Order of two Bloch levels at M in a simple cubic lattice with space group P4₂32

A particle in the infinite continuum has H = −∇² + V, with

V = C₁ − 0.4 C₂ + 0.3 C₃
C₁ = sin x sin y sin z
C₂ = cos 2x + cos 2y + cos 2z
C₃ = cos 2x cos y − cos 2x cos z + cyclic

Lengths are in units of a/2π and energies of (2πħ/a)²/2m, for a cube of side a. Reciprocal vectors G = (h, j, l) have integer entries, and |G|² = h² + j² + l².

At Bloch vector k = (1/2, 1/2, 0), sector A is even under (x, y, z) → (−x, y, −z), and odd under (y + π, −x + π, z + π). Sector B is even under (−x, −y, z), and odd under (y + π, x + π, −z + π). Bound their lowest levels, E_A and E_B, and Δ = E_B − E_A. “+ cyclic” adds the two images, under x → y → z → x, of all the terms before it in its sum.

Bounds are rounded outwards (lower ones down, upper ones up), and each term in a sum's upper bound is rounded up. Percentages, and bounds on Δ for this V, come from the printed numbers.

Term by term V ≥ −(1×1 + 0.4×3 + 0.3×6) = −4, and subdividing the cell proves V ≥ v = −1.61.

Sector A has symmetrized waves of kinetic energy 0.5, 1.5, 2.5, …, of which twelve are needed.

function | kinetic energy t | mean square
f₁ = cos(x/2) sin(y/2) | 0.5 | 1/4
f₂ = sin(x/2) cos(y/2) sin z | 1.5 | 1/8
f₃ = cos(3x/2) sin(y/2) − cos(x/2) sin(3y/2) | 2.5 | 1/2
f₄ = sin(3x/2) cos(y/2) sin z − sin(x/2) cos(3y/2) sin z | 3.5 | 1/4
f₅ = cos(3x/2) sin(y/2) cos z + cos(x/2) sin(3y/2) cos z | 3.5 | 1/4
f₆ = cos(3x/2) sin(3y/2) | 4.5 | 1/4
f₇ = cos(x/2) sin(y/2) cos 2z | 4.5 | 1/8
f₈ = sin(3x/2) cos(3y/2) sin z | 5.5 | 1/8
f₉ = cos(5x/2) sin(y/2) + cos(x/2) sin(5y/2) | 6.5 | 1/2
f₁₀ = cos(3x/2) sin(y/2) cos 2z − cos(x/2) sin(3y/2) cos 2z | 6.5 | 1/4
f₁₁ = cos(5x/2) sin(y/2) cos z − cos(x/2) sin(5y/2) cos z | 7.5 | 1/4
f₁₂ = cos(5x/2) sin(3y/2) − cos(3x/2) sin(5y/2) | 8.5 | 1/2

C₁f₁ = (1/4) f₂ + (1/4) f₄ − (1/4) f₈
C₂f₁ = (1/2) f₃ + f₇ + (1/2) f₉
C₃f₁ = −(1/4) f₃ − (1/2) f₅ + (1/2) f₆ + f₇ − (1/4) f₉ + (1/2) f₁₀ − (1/2) f₁₁ + (1/4) f₁₂
Vf₁ = 0.25 f₂ − 0.275 f₃ + 0.25 f₄ − 0.15 f₅ + 0.15 f₆ − 0.1 f₇ − 0.25 f₈ − 0.275 f₉ + 0.15 f₁₀ − 0.15 f₁₁ + 0.075 f₁₂

So f₁ has energy θ = 0.5, and squared couplings (after normalization) w₂ = 0.25²/2 = 0.03125, w₃ = 0.275²×2 = 0.15125, w₄ = 0.25² = 0.0625, w₅ = 0.15² = 0.0225, w₆ = 0.15² = 0.0225, w₇ = 0.1²/2 = 0.005, w₈ = 0.25²/2 = 0.03125, w₉ = 0.275²×2 = 0.15125, w₁₀ = 0.15² = 0.0225, w₁₁ = 0.15² = 0.0225 and w₁₂ = 0.075²×2 = 0.01125. Orthogonal to f₁, H ≥ t + v ≥ 1.5 − 1.61 = −0.11. By the Schur complement, any E below −0.11 with Σ w/(t + v − E) ≤ θ − E is a lower bound. At E = −0.19 the sum is 0.03125/0.08 + 0.15125/1.08 + 0.085/2.08 + 0.0275/3.08 + 0.03125/4.08 + 0.17375/5.08 + 0.0225/6.08 + 0.01125/7.08 ≤ 0.391 + 0.141 + 0.041 + 0.009 + 0.008 + 0.035 + 0.004 + 0.002 = 0.631, and θ − E = 0.69, so E_A ≥ −0.19. Temple's inequality gives nothing from f₁, since −0.11, the bound on the sector's second level, doesn't exceed θ. V averages −0.15 in f₃, so f₁ + u f₃ has energy (0.5 − 1.1 u + 4.7 u²)/(1 + 2 u²), and u = 0.14 gives E_A ≤ 0.43.

Sector B starts at t = 0.5, 1.5, 1.5, …, of which 13 are needed.

function | t | mean square
g₁ = cos(x/2 + y/2) | 0.5 | 1/2
g₂ = cos(x/2 + y/2) sin z | 1.5 | 1/4
g₃ = cos(3x/2 + y/2) − cos(x/2 + 3y/2) | 2.5 | 1
g₄ = cos(3x/2 − y/2) + cos(x/2 − 3y/2) | 2.5 | 1
g₅ = cos(3x/2 − y/2) cos z − cos(x/2 − 3y/2) cos z | 3.5 | 1/2
g₆ = cos(3x/2 − y/2) sin z + cos(x/2 − 3y/2) sin z | 3.5 | 1/2
g₇ = cos(x/2 + y/2) cos 2z | 4.5 | 1/4
g₈ = cos(3x/2 + 3y/2) sin z | 5.5 | 1/4
g₉ = cos(5x/2 + y/2) + cos(x/2 + 5y/2) | 6.5 | 1
g₁₀ = cos(5x/2 − y/2) − cos(x/2 − 5y/2) | 6.5 | 1
g₁₁ = cos(3x/2 + y/2) cos 2z − cos(x/2 + 3y/2) cos 2z | 6.5 | 1/2
g₁₂ = cos(5x/2 + y/2) cos z − cos(x/2 + 5y/2) cos z | 7.5 | 1/2
g₁₃ = cos(5x/2 + 3y/2) − cos(3x/2 + 5y/2) | 8.5 | 1

C₁g₁ = −(1/4) g₂ + (1/4) g₆ − (1/4) g₈
C₂g₁ = (1/2) g₄ + g₇ + (1/2) g₉
C₃g₁ = (1/4) g₃ − (1/2) g₅ + (1/4) g₁₀ + (1/2) g₁₁ − (1/2) g₁₂ + (1/4) g₁₃
Vg₁ = −0.25 g₂ + 0.075 g₃ − 0.2 g₄ − 0.15 g₅ + 0.25 g₆ − 0.4 g₇ − 0.25 g₈ − 0.2 g₉ + 0.075 g₁₀ + 0.15 g₁₁ − 0.15 g₁₂ + 0.075 g₁₃

Here θ = 0.5, and w₂ = 0.25²/2 = 0.03125, w₃ = 0.075²×2 = 0.01125, w₄ = 0.2²×2 = 0.08, w₅ = 0.15² = 0.0225, w₆ = 0.25² = 0.0625, w₇ = 0.4²/2 = 0.08, w₈ = 0.25²/2 = 0.03125, w₉ = 0.2²×2 = 0.08, w₁₀ = 0.075²×2 = 0.01125, w₁₁ = 0.15² = 0.0225, w₁₂ = 0.15² = 0.0225 and w₁₃ = 0.075²×2 = 0.01125. E must stay below 1.5 − 1.61 = −0.11. At E = −0.18 the sum is 0.03125/0.07 + 0.09125/1.07 + 0.085/2.07 + 0.08/3.07 + 0.03125/4.07 + 0.11375/5.07 + 0.0225/6.07 + 0.01125/7.07 ≤ 0.447 + 0.086 + 0.042 + 0.027 + 0.008 + 0.023 + 0.004 + 0.002 = 0.639, and θ − E = 0.68, so E_B ≥ −0.18. Temple fails, as −0.11 ≤ θ. V averages 0 in g₄, so g₁ + u g₄ has energy (0.5 − 0.8 u + 5 u²)/(1 + 2 u²), and u = 0.098 gives E_B ≤ 0.47.

So far −0.61 ≤ Δ ≤ 0.66, which leaves the order open. Now let P project on a sector's n functions of least kinetic energy, listed above or not. Ritz's upper bound ignores the rest. Schur's lower bound keeps the couplings to them, but lowers V to −1.61 among them. Aronszajn's lowers W = V + 1.61 ≥ 0 to WP(PWP)⁻¹PW, and also bounds the second level, which Temple's inequality needs.

sector | n | Ritz (upper) | Schur | Aronszajn | Temple | (upper − best lower)/splitting | time
A | 1 | 0.50 | −0.19 | −0.15 | no bound | 2197% | 5 ms
A | 3 | 0.42 | 0.30 | 0.30 | 0.13 | 406% | 4 ms
A | 7 | 0.382 | 0.330 | 0.333 | 0.199 | 166% | 5 ms
A | 18 | 0.34423 | 0.34328 | 0.34330 | 0.33636 | 3.1% | 6 ms
A | 41 | 0.343458 | 0.343393 | 0.343394 | 0.342599 | 0.22% | 11 ms
A | 92 | 0.34339852 | 0.34339833 | 0.34339833 | 0.34339436 | 0.00064% | 25 ms
B | 1 | 0.50 | −0.18 | −0.15 | no bound | 2197% | 3 ms
B | 3 | 0.48 | 0.23 | 0.27 | −0.57 | 710% | 4 ms
B | 9 | 0.420 | 0.352 | 0.356 | 0.090 | 216% | 6 ms
B | 20 | 0.3791 | 0.3714 | 0.3716 | 0.3199 | 25% | 7 ms
B | 49 | 0.37322 | 0.37296 | 0.37296 | 0.36908 | 0.88% | 17 ms
B | 117 | 0.3729916 | 0.3729898 | 0.3729898 | 0.3729426 | 0.0061% | 51 ms
B | 264 | 0.37298997 | 0.37298996 | 0.37298995 | 0.37298971 | 3.4×10⁻⁵% | 0.2 s

Hence 0.02959144 ≤ Δ ≤ 0.02959164, and A is lower. Among all the levels at this k (uncertified), E_A is band 1 and E_B is shared by bands 3 and 4.

First-order perturbation theory gives Δ = 0, missing the splitting. Second order gives 0.5 − 0.03125/1 − 0.15125/2 − 0.085/3 − 0.0275/4 − 0.03125/5 − 0.17375/6 − 0.0225/7 − 0.01125/8 ≈ 0.318 for A, which is provably too low, by about 86% of |Δ|. For B it gives 0.5 − 0.03125/1 − 0.09125/2 − 0.085/3 − 0.08/4 − 0.03125/5 − 0.11375/6 − 0.0225/7 − 0.01125/8 ≈ 0.345, which is provably too low, by about 95% of |Δ|.

By Hellmann–Feynman, ⟨C⟩ is a level's slope in that term's amplitude. Every term has mean 0 in f₁ and g₁. The means in the converged states are uncertified, and the last column is proved.

term | mean in state A | in state B | Δ without the term
C₁ | −0.05 | −0.06 | [0.0320, 0.0321]
C₂ | 0.35 | 0.31 | [0.0124, 0.0125]
C₃ | −0.34 | −0.18 | [−0.000001, 0.000001]